Whole electrons as constraints: H₂PO⁺ as the P–O bond stretches, (8e, 8o)

The model geometry is planar C2v, with these bond lengths in Å: P–O 1.46; each P–H 1.42. Angle: H1–P–H2 115°. From there P–O is set to r = 1.46, 2.9, 3.6 and 4.7 Å, the pieces moving rigidly. At each point H is the Coulomb Hamiltonian of 8 electrons in the 8 active orbitals of a ¹A₁ CASSCF/def2-SVP solution, with 8 inner orbitals (5 a₁, 1 b₁, 2 b₂) kept full. This finite model is defined by its integrals in double precision, and its lower bounds say nothing about the continuum.

The active orbitals are rotated to diagonalize their Löwdin population on one side of the bond, A (O), assigned to A if that exceeds ½, and made natural within each side. At 4.7 Å, A has orbitals 1 and 2 of these (C2v labels):
1 (b₁): O 2pπ
2 (a₁): O 2p
3 (a₁): σ(P–H); P 3s 59%, H 1s 31%
4 (b₂): σ(P–H); P 3p 49%, H 1s 48%
5 (a₁): on P; P 3p 69%, P 3s 20%
6 (b₁): P 3pπ
7 (a₁): σ*(P–H); H 1s 53%, P 3p 26%
8 (b₂): σ*(P–H); H 1s 49%, P 3p 48%

E(r) is H's lowest singlet eigenvalue, in millihartree (mEh) from −416.341 hartree, and the stretching energy is E(4.7 Å) − E(1.46 Å). Do the density-matrix lower bounds share out fractions of an electron, and what does it buy to forbid that?

Energy bounds are rounded outwards (lower ones down, upper ones up). The gaps and percentages that follow come from the printed numbers.

⟨H⟩ is linear in the one- and two-electron density matrices (the moments), so its minimum under conditions that every state obeys is a lower bound, here certified in interval arithmetic. The minimizing moments are called the optimum. With annihilators a, occupations n = a†a and their total N, ⟨B†B⟩ ≥ 0 for any linear combination B of monomials aa (D), a†a† (Q) or a†a (G). For aaa (T1) or a†aa (T2), the three-electron terms cancel in ⟨B†B + BB†⟩ ≥ 0. The moments are spin-invariant, and obey the sum rules ⟨X(N − 8)⟩ = ⟨XS_z⟩ = 0 for X = 1 or a†a.

A count K, meaning a sum of occupations with integer coefficients, has integer eigenvalues, so ⟨(K − j)(K − j − 1)⟩ ≥ 0 for every whole j. This cut is linear in the moments. It says that if ⟨K⟩ has the fractional part f, then K's variance is at least f(1 − f), where G only asks for 0.

Full CI gives a numerically exact trial state Ψ, and a stretching energy of 174.76 mEh. Each lower bound below is followed by its gap to the trial energy, as a share of that. N_A counts the active electrons on A, and is listed by its mean and variance (rounded and uncertified). A ! marks a variance that no state could have.
r | E ≤ | N_A in Ψ | E ≥ by DQG | its N_A | E ≥ by DQG+T1+T2 | its N_A
1.46 Å | 0.355 | 2.458, 0.557 | −12.88 (7.6%) | 2.457, 0.534 | −0.042 (0.23%) | 2.458, 0.554
2.9 Å | 170.571 | 1.990, 0.029 | 150.64 (11%) | 1.978, 0.033 | 169.928 (0.37%) | 1.989, 0.029
3.6 Å | 174.727 | 1.998, 0.003 | 157.56 (9.8%) | 1.989, 0.004 ! | 174.292 (0.25%) | 1.998, 0.003
4.7 Å | 175.115 | 2.000, 0.000 | 158.33 (9.6%) | 1.985, 0.000 ! | 174.680 (0.25%) | 1.998, 0.000 !
So at 4.7 Å, DQG and DQG+T1+T2 share the charge between the sides as no state or mixture of states could.

At 4.7 Å, Ψ has the leading weights |11221100⟩ 0.970, |11111111⟩ 0.0050, |11201120⟩ 0.0043, |11121110⟩ 0.0036 (digits are occupations), and the mean occupations 1.00, 1.00, 1.98, 1.97, 1.00, 1.00, 0.03, 0.02. The DQG optimum has 0.99, 0.99, 1.97, 1.96, 1.03, 0.99, 0.04, 0.03. A search over coefficients 0 and ±1 now adds, at first one at a time, cuts that are violated by over 0.001 (n with no arrow counts both spins). Each line describes the optimum under the cuts above it, only the first few are shown, and a sum marked ≈ was taken before rounding. From DQG, each line's cut is the best of up to six tried, except an opening one for N_A.

From DQG, where E ≥ 158.33:
K = N_A = n₁ + n₂ has the mean 1.985 and the variance 0.000, below 0.985×0.015 = 0.015 (in Ψ, 2.000 and 0.000). Imposing ⟨(K − 1)(K − 2)⟩ ≥ 0 gives E ≥ 158.61, with 1.7% of the gap closed.
K = n₃↑ + n₆↑ + n₈↓ − n₃↓ − n₈↑ has the mean 0.495 and the variance 0.239, below 0.495×0.505 = 0.250 (in Ψ, 0.500 and 0.270). Imposing ⟨K(K − 1)⟩ ≥ 0 gives E ≥ 158.91, with 3.5% of the gap closed so far.
K = n₃↑ + n₄↑ + n₆↓ + n₈↑ − n₃↓ − n₄↓ − n₈↓ has the mean 0.4951 and the variance 0.2427, below 0.4951×0.5049 = 0.2500 (in Ψ, 0.5000 and 0.2735). Imposing ⟨K(K − 1)⟩ ≥ 0 gives E ≥ 158.97, with 3.8% of the gap closed so far.
K = n₁ + n₂ − n₅ − n₈↑ has the mean 0.9704 and the variance 0.0219, below 0.9704×0.0296 = 0.0287 (in Ψ, 0.9873 and 0.0200). Imposing ⟨K(K − 1)⟩ ≥ 0 gives E ≥ 159.03, with 4.2% of the gap closed so far.

From DQG+T1+T2, where E ≥ 174.680:
K = N_A = n₁ + n₂ has the mean 1.9978 and the variance 0.0001, below 0.9978×0.0022 = 0.0022 (in Ψ, 2.0000 and 0.0001). Imposing ⟨(K − 1)(K − 2)⟩ ≥ 0 gives E ≥ 174.712, with 7.4% of the gap closed.

At 2.9 Å, the orbitals are 1 [O 2pπ, b₁], 2 [O 2p, a₁], 3 [σ(P–H), a₁], 4 [σ(P–H), b₂], 5 [on P, a₁], 6 [P 3pπ, b₁], 7 [σ*(P–H), a₁] and 8 [σ*(P–H), b₂], with the first 2 on A. Ψ has the leading weights |11221100⟩ 0.942, |10222100⟩ 0.018, |12220100⟩ 0.0087, |11111111⟩ 0.0049, and the mean occupations 1.00, 0.99, 1.98, 1.97, 1.01, 1.00, 0.03, 0.02. The DQG optimum has 1.00, 0.98, 1.97, 1.96, 1.04, 0.99, 0.04, 0.03.

From DQG, where E ≥ 150.64:
K = n₁ + n₃↑ + n₆↑ + n₈↓ − n₃↓ − n₈↑ has the mean 1.493 and the variance 0.237, below 0.493×0.507 = 0.250 (in Ψ, 1.500 and 0.270). Imposing ⟨(K − 1)(K − 2)⟩ ≥ 0 gives E ≥ 150.78, with 0.7% of the gap closed.
K = n₁↑ + n₃↑ + n₄↑ − n₃↓ − n₄↓ has the mean 0.500 and the variance 0.238, below 0.500×0.500 = 0.250 (in Ψ, 0.500 and 0.254). Imposing ⟨K(K − 1)⟩ ≥ 0 gives E ≥ 150.83, with 1.0% of the gap closed so far.
K = n₃↑ + n₆↑ + n₈↓ − n₃↓ − n₈↑ has the mean 0.4935 and the variance 0.2423, below 0.4935×0.5065 = 0.2500 (in Ψ, 0.4997 and 0.2703). Imposing ⟨K(K − 1)⟩ ≥ 0 gives E ≥ 150.96, with 1.6% of the gap closed so far.
K = n₁ + n₆ − n₈↓ has the mean 1.973 and the variance 0.013, below 0.973×0.027 = 0.026 (in Ψ, 1.989 and 0.011). Imposing ⟨(K − 1)(K − 2)⟩ ≥ 0 gives E ≥ 151.01, with 1.9% of the gap closed so far.

The lower bounds after up to 48 such cuts each (at most 12 a round), with the share of each gap that the cut for N_A alone closes, and that all of them close (– if the search found none violated by over 0.001 at the start, or there was no gap):
r | DQG and cuts | N_A alone | all cuts | DQG+T1+T2 and cuts | N_A alone | all cuts
1.46 Å | −12.78 (7.5%) | – | 0.8% | −0.042 (0.23%) | – | –
2.9 Å | 151.13 (11%) | – | 2.5% | 169.928 (0.37%) | – | –
3.6 Å | 158.33 (9.4%) | 0.7% (E ≥ 157.68) | 4.5% | 174.292 (0.25%) | – | –
4.7 Å | 159.31 (9.0%) | 1.7% (E ≥ 158.61) | 5.8% | 174.712 (0.23%) | 7.4% (E ≥ 174.712) | 7.4%

At 4.7 Å, DQG with cuts (11 s, the whole search included) is still looser than DQG+T1+T2 without (4.2 s). In this orbital space the stretching energy is at least 158.33 − 0.355 = 157.975 mEh by DQG, and at least 174.712 − 0.355 = 174.357 by DQG+T1+T2 and cuts.